Vibrational levels v = 0 to 6 of ⁷⁵As¹⁴N

The ¹Σ⁺ state of ⁷⁵As¹⁴N, not rotating, is modelled in cm⁻¹ on the whole line by

H = −5.715 d²/dx² + V, V = 49070y² + 2300y³ + 900y⁴ − 1000y⁵, y = 1 − e⁻ˣ < 1.

Here x = 2(r − 1.638) for a bond length r in Å, and the reduced mass 11.798 u gives the kinetic coefficient K = 5.715. V was fitted to CCSD(T)/def2-TZVPP energies from 1.43 to 1.88 Å (rms error 2 cm⁻¹ about its unrounded minimum) and made to keep a single well outside that range; the rounded numbers define H.

Enclose the eigenvalues E₀ < … < E₆. Could a single Morse curve have these 7 levels? All claims are about this model, not about experiment.

Bounds, including derived ones and any figure marked "at least", are rounded outwards (lower ones down, upper ones up). Unless stated otherwise, widths and differences come from the printed numbers.

A lower bound on E₆ from a trial function needs one on E₇ first. The Morse curve M = 48700(y + 0.003)² − 28 lies under V, since V − M ≈ 27.56 − 292.2y + 370y² + 2300y³ + 900y⁴ − 1000y⁵ is never negative for y ≤ 1 (Sturm's theorem). Its levels, 1058.287(v + ½) − 5.715(v + ½)² − 28, are lower bounds by the min–max principle: E₀ ≥ 499.7, E₁ ≥ 1546.5, E₂ ≥ 2581.9, E₃ ≥ 3605.9, E₄ ≥ 4618.5, E₅ ≥ 5619.7, E₆ ≥ 6609.4 and E₇ ≥ 7587.6.

As trial functions take φ_v = exp(−(92.47 − v)x − 92.8e⁻ˣ) L_v^(184.94 − 2v)(185.6e⁻ˣ), with L a Laguerre polynomial. They are the eigenfunctions of a Morse curve close to 49217(y + 0.00183)², and their mean energies ε and variances σ² are rational. Kato's inequalities, ε − σ²/(β − ε) ≤ E_v ≤ ε + σ²/(ε − α) for E_(v−1) ≤ α < ε < β ≤ E_(v+1), pass each level's best bound so far to its neighbour. Going down, the first step is 6664.418 − 529.3/(7587.6 − 6664.418) for E₆. Going up from E₀ ≤ 528.38, the first step is 1577.042 + 255.9/1048.662 for E₁.

v | ε | σ² | lower | upper
0 | 528.378 | 116.4 | 528.26 | 528.38
1 | 1577.042 | 255.9 | 1576.79 | 1577.29
2 | 2615.349 | 256.4 | 2615.09 | 2615.60
3 | 3643.269 | 207.2 | 3643.06 | 3643.48
4 | 4660.773 | 189.2 | 4660.58 | 4660.96
5 | 5667.832 | 274.9 | 5667.55 | 5668.11
6 | 6664.418 | 529.3 | 6663.84 | 6664.95

Lehmann's method uses all functions at once: if (H − λ)(H − 7587.6) is negative on a j-dimensional space, at least j levels lie between λ and 7587.6, and as at most 7 lie below that, E_(7−j) > λ. Take exp(−(86.47 + k)x − 92.8e⁻ˣ) for k = 0, …, N − 1, which span φ₀ to φ₆ at N = 7. With Ritz values from above, the widths for some of the levels, in parts per million of the fundamental (1049 cm⁻¹), are as follows. The first row is the table above, and the others are taken before rounding. Only the first row's time includes optimizing the exponents.

functions | E₀ | E₁ | E₃ | E₄ | E₅ | E₆ | time
one each | 110 | 480 | 400 | 360 | 530 | 1100 | 600 ms
N = 7 | <0.001 | 0.0018 | 4.7 | 41 | 100 | 440 | 6 ms
N = 11 | <0.001 | <0.001 | <0.001 | <0.001 | 0.010 | 0.67 | 10 ms
N = 15 | <0.001 | <0.001 | <0.001 | <0.001 | <0.001 | <0.001 | 20 ms

For v = 2 and 3, ε is provably below E_v (by up to 0.026), so the mean alone would have been a false upper bound. The best of these enclosures for ⁷⁵As¹⁴N, rounded outwards, are:

v | E_v | E_v − 2E_(v−1) + E_(v−2)
0 | [528.2702, 528.2703] | –
1 | [1577.0212, 1577.0213] | –
2 | [2615.3719, 2615.3720] | [−10.4005, −10.4001]
3 | [3643.2952, 3643.2953] | [−10.4276, −10.4272]
4 | [4660.7645, 4660.7646] | [−10.4542, −10.4538]
5 | [5667.7539, 5667.7540] | [−10.4801, −10.4797]
6 | [6664.2376, 6664.2377] | [−10.5059, −10.5055]

A Morse spectrum has equal second differences, so these levels are not one. Extrapolating it from the lowest three gives 15E₂ − 24E₁ + 10E₀ for v = 6. That lies in [6664.7693, 6664.7742], and is too high by at least 0.53 cm⁻¹.

Gaps and ratios use the printed bounds unless stated. Intermediate decimals and uncertified values are each rounded from full precision.